Ising model on the pyrochlore lattice, with J₁, J₂, J₃′, J₄ and h

The infinite pyrochlore lattice has sites (0,0,0), (1,1,0), (1,0,1), (0,1,1), repeated with periods (2,2,0), (2,0,2) and (0,2,2), with metric R² = x² + y² + z². Each site has a spin σ = ±1, and H = Σ J σᵢσⱼ − Σ h σᵢ, counting each pair once, with couplings labelled by symmetry class.

class | R² | example | pairs per site
1 | 2 | (0,0,0) to (1,1,0) | 3
2 | 6 | (0,0,0) to (2,−1,1) | 6
3′ | 8 | (0,0,0) to (2,2,0), a site at its midpoint | 3
4 | 10 | (0,0,0) to (−3,1,0) | 6

Bound the ground-state energy per site, E₀, for (J₁, J₂, J₃′, J₄, h) = (12, −3, 2, −1, 4), (5, 3, 1, −1, 17), (−6, 2, 2, 1, 27) and (−8, 5, 3, −1, 19).

With spatial averages M = ⟨σ⟩ and C = ⟨σᵢσⱼ⟩, the energy per site is E = 3J₁C₁ + 6J₂C₂ + 3J₃′C₃′ + 6J₄C₄ − hM. An inequality that holds in every state of a small cluster can be averaged over all the cluster's symmetry images. That makes it a linear constraint on these moments in any configuration, periodic or not. Below, a, b, c, … are the values on a cluster's sites, in order, and brackets give the classes of their pairs. Each step adds a constraint that the last optimum violates, and minimizes E again. The steps were picked from a wider search, with the final certificate known.

For (12, −3, 2, −1, 4), E = −4M + 36C₁ − 18C₂ + 6C₃′ − 6C₄. Term by term, E ≥ −70 at the moments (M, C₁, C₂, C₃′, C₄) = (1, −1, 1, −1, 1).
On the pair a (0,0,0), b (2,2,0) [in class 3′], L₁ = ⟨(1−a)(1−b)⟩ = 1 − 2M + C₃′ ≥ 0. It was −2 at the last optimum; now linear programming gives E ≥ −66 at (0, −1, 1, −1, 1).
On the equilateral triangle a (0,0,0), b (1,1,0), c (1,0,1) [all pairs in class 1], ⟨(a+b+c)²⟩ = 3 + 6C₁ ≥ 1, as the sum is odd, so L₂ = 1 + 3C₁ ≥ 0. It was −2; now E ≥ −42 at (0, −1/3, 1, −1, 1).
On (0,0,0), (1,1,0), (2,−1,1) [ab in class 1; ac, bc in 2], (a+b−c)² ≥ 1 gives L₃ = 1 + C₁ − 2C₂ ≥ 0. It was −4/3; now E ≥ −30 at (0, −1/3, 1/3, −1, 1).
On (3,−1,0), (0,0,0), (2,2,0) [bc in 3′; ab, ac in 4], (b+c−a)² ≥ 1 gives L₄ = 1 + C₃′ − 2C₄ ≥ 0. It was −2; now E ≥ −24 at (0, −1/3, 1/3, −1, 0).
On (0,0,0), (1,1,0), (2,2,0) [ab, bc in 1; ac in 3′], (a+b+c)² ≥ 1 gives L₅ = 1 + 2C₁ + C₃′ ≥ 0. It was −2/3; now E ≥ −70/3 at (1/3, −1/3, 1/3, −1/3, 1/3).
On the regular tetrahedron a (0,0,0), b (1,1,0), c (1,0,1), d (0,1,1) [all pairs in class 1], ⟨(a+b+c+d−1)²⟩ = 5 − 8M + 12C₁ ≥ 1, so L₆ = 1 − 2M + 3C₁ ≥ 0. It was −2/3; now E ≥ −22 at (0, −1/3, 1/3, −1/3, 1/3).
On a (3,0,−1), b (0,0,0), c (1,1,0), d (2,2,0), e (2,−1,1) [bc, cd in 1; ac, ad, ae, be, ce in 2; bd in 3′; ab, de in 4], ⟨(b+c+d−a−e)²⟩ = 5 + 4C₁ − 6C₂ + 2C₃′ − 4C₄ ≥ 1, so L₇ = 2 + 2C₁ − 3C₂ + C₃′ − 2C₄ ≥ 0. It was −2/3; now E ≥ −20 at (0, −1/3, 1/3, −1/3, 0).
The certificate is E + 20 = (9/2)L₂ + (9/2)L₃ + 3L₅ + 2L₆ + 3L₇, in which no term is negative. From above, a search of periodic cells suggests σ = −1 only at (0,0,0), (1,1,0), (2,0,2), (3,1,2), (1,2,3), (0,3,3), (1,0,5), (0,1,5), with periods (4,0,0), (0,4,0), (2,2,4) (16-site cell). Per cell 32 of 48, 32 of 96, 32 of 48 and 48 of 96 pairs are antiparallel, which matches the optimum, so E₀ = −20.
Relative to the ordering energy (a uniformly random configuration’s energy minus this one’s), 20, the gap went 250%, 230%, 110%, 50%, 20%, 17%, 10%, 0, and dropping one constraint reopens it to 45% (L₂), 30% (L₃), 10% (L₅), 6.7% (L₆) or 10% (L₇). For general couplings the multipliers are (2J₁ + 2J₂ − 4J₃′ − 3J₄ − h)/2 on L₂, (9J₄ − 6J₂)/2 on L₃, 3J₃′ + 3J₄ on L₅, h/2 on L₆ and −3J₄ on L₇. Varying h alone, the proof holds for 0 ≤ h ≤ 13.

For (5, 3, 1, −1, 17), E = −17M + 15C₁ + 18C₂ + 3C₃′ − 6C₄. With L₁ to L₇, E ≥ −33 at (1, 1/3, −1, 1, 1).
On (0,0,0), (1,1,0) [in class 1], L₈ = ⟨(1−a)(1−b)⟩ = 1 − 2M + C₁ ≥ 0. It was −2/3; now E ≥ −59/2 at (1/2, 0, −1, 0, 1/2).
On (2,2,0), (1,0,1), (3,1,2) [all pairs in class 2], (a+b+c)² ≥ 1 gives L₉ = 1 + 3C₂ ≥ 0. It was −2; now E ≥ −35/2 at (1/2, 0, −1/3, 0, 1/2).
On a (2,1,−1), b (0,0,0), c (2,2,0), d (1,0,1), e (0,1,1) [ac, bd, be, de in 1; ab, ad, cd, ce in 2; ae, bc in 3′], ⟨(a+b+c+d+e−2)²⟩ = 9 − 20M + 8C₁ + 8C₂ + 4C₃′ ≥ 1, so L₁₀ = 2 − 5M + 2C₁ + 2C₂ + C₃′ ≥ 0. It was −7/6; now E ≥ −189/11 at (5/11, −1/33, −1/3, 1, 1).
On (0,0,0), (−3,1,0), (0,1,1) [ac in 1; ab, bc in 4], (a−b+c)² ≥ 1 gives L₁₁ = 1 + C₁ − 2C₄ ≥ 0. It was −34/33; now E ≥ −133/9 at (1/9, −7/27, −1/3, −7/27, 10/27).
On the octahedron a (2,1,−1), b (1,2,−1), c (0,0,0), d (2,2,0), e (1,0,1), f (0,1,1) [ab, ad, bd, ce, cf, ef in 1; ac, ae, bc, bf, de, df in 2; af, be, cd in 3′], ⟨(a+b+c+d+e+f−1)²⟩ = 7 − 12M + 12C₁ + 12C₂ + 6C₃′ ≥ 1, so L₁₂ = 1 − 2M + 2C₁ + 2C₂ + C₃′ ≥ 0. It was −2/3; now E ≥ −43/3 at (1/3, −1/9, −1/3, 5/9, 4/9).
On (3,0,−1), (0,0,0), (2,2,0) [ac in 2; bc in 3′; ab in 4], (a−b+c)² ≥ 1 gives L₁₃ = 1 + C₂ − C₃′ − C₄ ≥ 0. It was −1/3; now E ≥ −13 at (1/3, −1/9, −2/9, 1/3, 4/9).
The certificate is E + 13 = L₁₀ + L₁₁ + 6L₁₂ + 4L₁₃. Take σ = −1 only where z ≡ 0 mod 3 (12-site cell). Per cell 16 of 36, 48 of 72, 16 of 36 and 16 of 72 pairs are antiparallel, and the moments are (1/3, 1/9, −1/3, 1/9, 5/9), so E₀ = −13.
Relative to the ordering energy, 13, the gap went 154%, 127%, 35%, 32%, 14%, 10%, 0, and dropping one constraint reopens it to 6.2% (L₁₀), 2.6% (L₁₁), 14% (L₁₂) or 10% (L₁₃). The simpler choice of σ = −1 only where z ≡ 1 mod 2 (4-site cell) has moments (0, −1/3, −1/3, 1, −1/3), so the certificate's nonzero terms are L₁₀ = 5/3, L₁₁ = 4/3 and L₁₂ = 2/3, and it lies 5/3 + 4/3 + 6·(2/3) = 7 above the lower bound.

For (−6, 2, 2, 1, 27), E = −27M − 18C₁ + 12C₂ + 6C₃′ + 6C₄. With L₁ to L₁₃, E ≥ −137/3 at (7/9, 1, −1/3, 5/9, −1).
On (0,0,0), (2,−1,1) [in class 2], L₁₄ = ⟨(1−a)(1−b)⟩ = 1 − 2M + C₂ ≥ 0. It was −8/9; now E ≥ −39 at (1/3, 1, −1/3, −1/3, −1).
On (0,0,0), (−3,1,0) [in class 4], L₁₅ = ⟨(1−a)(1−b)⟩ = 1 − 2M + C₄ ≥ 0. It was −2/3; now E ≥ −35 at (1/3, 1, −1/3, −1/3, −1/3).
On the sites of L₅, (a−b+c)² ≥ 1 gives L₁₆ = 1 − 2C₁ + C₃′ ≥ 0. It was −4/3; now E ≥ −27 at (1/3, 1, −1/3, 1, −1/3).
On (−1,−1,0), (0,0,0), (1,0,1) [ab, bc in 1; ac in 2], (a−b+c)² ≥ 1 gives L₁₇ = 1 − 2C₁ + C₂ ≥ 0. It was −4/3; now E ≥ −23 at (1/3, 1/3, −1/3, −1/3, −1/3).
On the tetrahedron a (3,−1,0), b (2,2,0), c (1,0,1), d (4,1,1) [ac, ad, bc, bd in 2; ab, cd in 4], ⟨(a+b+c+d−1)²⟩ = 5 − 8M + 8C₂ + 4C₄ ≥ 1, so L₁₈ = 1 − 2M + 2C₂ + C₄ ≥ 0. It was −2/3; now E ≥ −45/2 at (1/2, 1/2, 0, 0, 0).
On a (0,−1,−1), b (3,0,−1), c (2,−2,0), d (0,0,0), e (1,1,0), f (1,0,1) [ad, de, df, ef in 1; ac, ae, af, bc, be, cf in 2; bf, cd in a further class 3, with R² = 8; ab, bd, ce in 4], ⟨(2a+b+c−d+e+f−2)²⟩ = 13 − 20M − 6C₁ + 18C₂ + 4C₄ ≥ 1, so L₁₉ = 6 − 10M − 3C₁ + 9C₂ + 2C₄ ≥ 0. It was −1/2; now E ≥ −67/3 at (5/9, 5/9, 1/9, 1/9, 1/9).
On a (2,0,−2), b (0,−1,−1), c (2,−2,0), d (3,−1,0), e (0,0,0), f (1,1,0), g (1,0,1) [be, cd, ef, eg, fg in 1; ab, ad, af, bc, bf, bg, cg, dg in 2; ac, ae, ce, df in 3; ag, bd, cf, de in 4], ⟨(a+2b+c+d−e+f+g−3)²⟩ = 19 − 36M − 4C₁ + 24C₂ + 6C₄ ≥ 1, so L₂₀ = 9 − 18M − 2C₁ + 12C₂ + 3C₄ ≥ 0. It was −4/9; now E ≥ −111/5 at (3/5, 3/5, 1/5, 1/5, 1/5).
The certificate is E + 111/5 = (57/10)L₁₄ + (51/10)L₁₅ + 6L₁₆ + (27/10)L₁₇ + (3/10)L₂₀. Take σ = −1 only at (0,0,0), (1,1,0), (1,0,1), (0,1,1), with periods (4,2,−2), (4,−2,2), (2,4,2) (24-site cell). Per cell 12 of 72, 48 of 144, 24 of 72 and 48 of 144 pairs are antiparallel, and the moments are (2/3, 2/3, 1/3, 1/3, 1/3), so −111/5 ≤ E₀ ≤ −22. The gap, (3/10)·(2/3) = 1/5, comes from L₂₀ = 2/3. The search did not close it.
Relative to the ordering energy, 22, the gap went 108%, 77%, 59%, 23%, 4.5%, 2.3%, 1.5%, 0.91%, and dropping one constraint widens it to 36% (L₁₅), 1.1% (L₁₆), 9.1% (L₁₇) or 1.5% (L₂₀). Dropping just L₁₄ costs nothing. The simpler choice of σ = +1 everywhere has moments (1, 1, 1, 1, 1), so the certificate's nonzero term is L₂₀ = 4, and it lies (3/10)·4 = 6/5 above the lower bound.

For (−8, 5, 3, −1, 19), E = −19M − 24C₁ + 30C₂ + 9C₃′ − 6C₄. With L₁ to L₂₀, E ≥ −421/15 at (4/15, 1/3, −1/3, −1/3, 1/3).
On a (2,1,−1), b (1,2,−1), c (0,0,0), d (1,1,0), e (2,2,0), f (1,0,1), g (0,1,1) [ab, ad, ae, bd, be, cd, cf, cg, de, df, dg, fg in 1; ac, af, bc, bg, ef, eg in 2; ag, bf, ce in 3′], ⟨(a+b+c−2d+e+f+g−1)²⟩ = 11 − 8M − 12C₁ + 12C₂ + 6C₃′ ≥ 1, so L₂₁ = 5 − 4M − 6C₁ + 6C₂ + 3C₃′ ≥ 0. It was −16/15; now E ≥ −343/13 at (4/13, 1/3, −1/3, 1/13, 7/13).
On a (2,1,−1), b (1,2,−1), c (0,0,0), d (1,1,0), e (2,2,0), f (1,0,1), g (0,1,1), k (3,2,1), l (2,0,2), add these lines, whose means follow the arrows:
  2d − (a + e + f + g) − 2(b + c) → −6M
  ab + be + cf + cg − (ad + dg + ek + fl) − 2(bd + cd + de + df) → −8C₁
  2bc + ac + af + ak + bg + dk + dl + ef + eg + gl → 11C₂
  bf + ce − ag → C₃′
  −(al + gk) → −2C₄
Over 2⁹ states the least sum is −8, so L₂₂ = 8 − 6M − 8C₁ + 11C₂ + C₃′ − 2C₄ ≥ 0. It was −46/39; now E ≥ −320/13 at (5/13, 7/26, −3/13, −2/13, 11/26).
On the sites of L₂₁, ⟨(a+b+c−d+e+f+g−2)²⟩ = 11 − 20M + 12C₂ + 6C₃′ ≥ 1, so L₂₃ = 5 − 10M + 6C₂ + 3C₃′ ≥ 0. It was −9/13; now E ≥ −49/2 at (1/2, 1/2, 0, 0, 1/2).
The certificate is E + 49/2 = (11/8)L₄ + (1/8)L₁₄ + (11/6)L₂₁ + (13/8)L₂₂ + (1/6)L₂₃. Take σ = −1 only at (0,0,0), (3,3,0), (3,0,3), (0,3,3), with periods (4,0,0), (0,4,0), (0,0,4) (16-site cell). Per cell 12 of 48, 48 of 96, 24 of 48 and 24 of 96 pairs are antiparallel, which matches the optimum, so E₀ = −49/2.
Relative to the ordering energy, 49/2, the gap went 15%, 7.7%, 0.47%, 0, and dropping one constraint reopens it to 3.2% (L₄), 5.0% (L₂₁), 7.7% (L₂₂) or 0.47% (L₂₃). Dropping just L₁₄ costs nothing. As M = 1/2 − (1/8)L₄ − (11/8)L₁₄ − (1/6)L₂₁ + (1/8)L₂₂ + (1/6)L₂₃, any configuration within ε of E₀ has 1/2 − 11ε ≤ M ≤ 1/2 + ε.

The searches whose results were kept took 1 s.